Extinction rate of a population with infection, hopping and gap filling

Each site of an infinite chain is empty (0) or holds a particle (1). Strings of adjacent sites change as follows:
1 → 0 at rate 1
10 → 11 and 01 → 11 at rate 0.25 each
10 → 01 and 01 → 10 at rate 0.5 each
101 → 111 at rate 1
Bound the gap α above the empty state: the supremum of the rates at which the mean particle number decays exponentially from every finite start.

Bounds are rounded outwards (lower ones down, upper ones up). The percentage width comes from the printed bounds.

Let [w] count the occurrences of a pattern w, with * for any site, and let a prime denote the expected rate of change. Empty sites can be eliminated, as in [10] = [1] − [11]. Then
[1]′ = −0.5[1] − 0.5[11] + [1*1] − [111]
[11]′ = 0.5[1] − 3.5[11] + 3.5[1*1] − 2.5[111]
[1*1]′ = 1.5[11] − 4[1*1] − 0.5[111] + 1.5[1**1] + 0.75[1*11] + 0.75[11*1] − 2[1111]
[111]′ = 0.5[11] + 1.5[1*1] − 6[111] + 1.75[1*11] + 1.75[11*1] − 2.5[1111]

Lower bounds. These equations need not close. It is enough to find a combination F, at least a multiple of the particle number, with F′ ≤ −γF in every finite configuration; then α ≥ γ.
- F = [1] has F′ = −0.5[1] − 0.5[11] + [1*1] − [111]. On the configurations 1, 11, 101, 111, 1001, 1011, 1101, 1111, −F′/F is 0.50, 0.75, 0, 0.83, 0.50, 0.33, 0.33, 0.88. In general −F′ + 0.5F = 1.5[11] + [001] ≥ 0, which does not show decay.
- F = 50[1] − 14[11] = 36[1] + 14[01] has F′ = −32[1] + 24[11] + [1*1] − 15[111]. On the configurations 1, 11, 101, 111, 1001, 1011, 1101, 1111, −F′/F is 0.64, 0.47, 0.63, 0.51, 0.64, 0.52, 0.52, 0.53. In general −F′ − 0.45F = 0.15[1] + [001] + 8.35[010] + 5.65[111] ≥ 0, so α ≥ 0.45.
- F = 50[1] − 9[11] + 2[1*1] − 5[111] = 38[1] + 12[01] + 3[011] + 2[101] has F′ = −29.5[1] + 7[11] + 3[1*1] + 1.5[111] + 3[1**1] − 7.25[1*11] − 7.25[11*1] + 8.5[1111]. On the configurations 1, 11, 101, 111, 1001, 1011, 1101, 1111, −F′/F is 0.59, 0.57, 0.55, 0.54, 0.56, 0.58, 0.58, 0.54. In general −F′ − 0.5F = 0.5[1] + 0.5[11] + 3[0001] + [0010] + 2[0110] + 3.25[1011] + 4.25[1101] + [1111] ≥ 0, so α ≥ 0.5.

Upper bounds. Ending the process once its particles span more than 3 sites only speeds the decay. The shapes 1, 11, 101, 111 then have the generator G = [[−1.5,0.5,0,0], [2,−3.5,1,0.5], [2,1,−6,1.5], [0,2,1,−4.5]]. The vector f = (8, 10, 7, 7) has −Gf = (7, 8.5, 5.5, 4.5) ≤ 0.875f, so α ≤ 0.875. Widths 2, 4, 6, 9, 12 with f optimized give 1.09, 0.734, 0.625, 0.582, 0.5734 (the last in 4 s).

An F with F′ ≥ −γF likewise gives α ≤ γ. Linear programs over the patterns up to each length, verified in integers, give:
length | α ≥ | α ≤ | seconds
1 | fails (≈ −0.50) | 1.00 | 0.2
2 | 0.458 | 0.634 | 0.2
3 | 0.524 | 0.587 | 0.2
4 | 0.552 | 0.5752 | 0.2
5 | 0.561 | 0.5722 | 0.4
6 | 0.5658 | 0.5719 | 0.8
8 | 0.5696 | 0.5718 | 14

So 0.5696 ≤ α ≤ 0.5718, a width of 0.38% of the upper bound. Of the lengths tried, 2 is the first to prove exponential extinction.